The one-dimensional soft-Coulomb model of [Li–H]⁺

Three electrons on a continuous line repel by w(r) = 1/√(r² + 2.25), in atomic units. Fixed nuclei of charges 3 and 1 at x = −0.5 and 0.5 attract each with v(x) = −3/√((x + 0.5)² + 2.25) − 1/√((x − 0.5)² + 2.25). E is the lowest doublet, and E′ the lowest quartet. Nuclear repulsion is not included.

Bounds, including those on v, orbital energies and Onsager's cost, are rounded outwards (lower ones down, upper ones up). Gaps and the percentage recovered come from the printed numbers.

Cutting the line at ±15 with Neumann conditions can only lower E, and v ≥ −0.271 outside. With one, two or three electrons out there, their repulsion dropped and the rest bounded as below, the energy is at least −3.792 − 0.271 = −4.063, −2.170 − 2 × 0.271 = −2.712 or −3 × 0.271 = −0.813. So a lower bound for |x| < 15 holds on the whole line, up to −4.063.

At the nuclei, v(−0.5) = −2 − 1/√3.25 = −2.555 and v(0.5) = −3/√3.25 − 2/3 = −2.331. Inside the cuts, orbitals 1 to 8 have energies of at least −2.170, −1.504, −1.067, −0.784, −0.596, −0.466, −0.375, −0.314. Dropping w gives E ≥ −2 × 2.170 − 1.504 = −5.844.

Onsager: w is positive definite, so the three electrons with countercharges 1.5 and 0.9 at −0.5 and 0.5 have energy ≥ 0, self-terms included. In place of their repulsion, v becomes −1.5/√((x + 0.5)² + 2.25) − 0.1/√((x − 0.5)² + 2.25), at a cost of ½(3 + 1.5² + 0.9²)w(0) + 1.35w(1) ≤ 2.769. The new levels inside the cuts give E ≥ −2 × 0.805 − 0.446 − 2.769 = −4.825, recovering 73% of w's effect (about 1.39).

A preliminary trial state gives E ≤ −4.45. Bazley's inequality w ≥ P[P(w + c)⁻¹P]⁻¹P − c holds for any projection P and shift c > 0. If P keeps the orbital products with energy under the cutoff −4.45 + 3c, all others stay at or above −4.45, and a finite matrix gives the bound. Projected singly, the pairs in the orbitals (1,1,2), even or odd under exchange, would trade means for harmonic means:
pair | number | ⟨w⟩ | 1/⟨1/(w + 0.1)⟩ − 0.1
(1,1) even | 1 | 0.557 | 0.538
(1,2) odd | 1.5 | 0.469 − 0.059 ≈ 0.410 | 0.388
(1,2) even | 0.5 | 0.469 + 0.059 ≈ 0.528 | 0.501
First order is about −5.844 + 0.557 + 1.5 × 0.410 + 0.5 × 0.528 ≈ −4.408. The cutoff −4.15 keeps 20 doublets and gives −4.467. The best trial state's main configurations in the first eight orbitals have these uncertified weights.
orbitals | energy | in that matrix's lowest state | in the best trial state (hard-wall orbitals)
(1,1,2) | −2 × 2.170 − 1.504 = −5.844 | 0.9314 | 0.9273
(1,1,4) | −2 × 2.170 − 0.784 = −5.124 | 0.0467 | 0.0477
(1,2,3) | −2.170 − 1.504 − 1.067 = −4.741 | 0.0203 | 0.0226
(1,1,6) | −2 × 2.170 − 0.466 = −4.806 | 0.0007 | 0.0008
(1,2,5) | −2.170 − 1.504 − 0.596 = −4.270 | 0.0003 | 0.0004
(1,1,8) | −2 × 2.170 − 0.314 = −4.654 | 0.0001 | 0.0002
all others | – | 0.0005 | 0.0010

Rayleigh–Ritz with walls at ±15 gives upper bounds, and gaps are relative to w's effect, 1.39.
c | cutoff | Neumann states | lower | upper | gap | time
0.1 | −4.15 | 20 | −4.4669 | −4.4577 | 0.66% | 50 ms
0.3 | −3.55 | 53 | −4.4615 | −4.4584 | 0.22% | 60 ms
0.7 | −2.35 | 263 | −4.45941 | −4.45885 | 0.040% | 0.12 s
1 | −1.45 | 644 | −4.45913 | −4.45892 | 0.015% | 0.32 s
So −4.45913 ≤ E ≤ −4.45892. The trial state has ⟨Σw⟩ ≈ 1.32 and largest natural occupations 1.992, 0.999, 0.008, 0.001, with 1.72 and 1.28 electrons nearest to x = −0.5 and 0.5.

The same method encloses the other state.
state | bound without w (inside the cuts) | main orbitals and weight | lower | upper | minus E
lowest quartet | −4.741 | (1,2,3), 88% | −3.719672 | −3.719620 | [0.739248, 0.739510]

Moving the two nuclei gives:
distance | nuclear repulsion | that plus E | E′ − E
0.5 | 3w(0.5) = 1.8974 | [−2.62282, −2.62260] | [0.77268, 0.77313]
1 | 3w(1) = 1.664101 | [−2.79503, −2.79481] | [0.739248, 0.739510]
1.5 | 3w(1.5) = 1.4142 | [−2.95578, −2.95527] | [0.69081, 0.69153]
2.5 | 3w(2.5) = 1.0290 | [−3.13140, −3.13100] | [0.58537, 0.58595]
The total falls at each step outwards.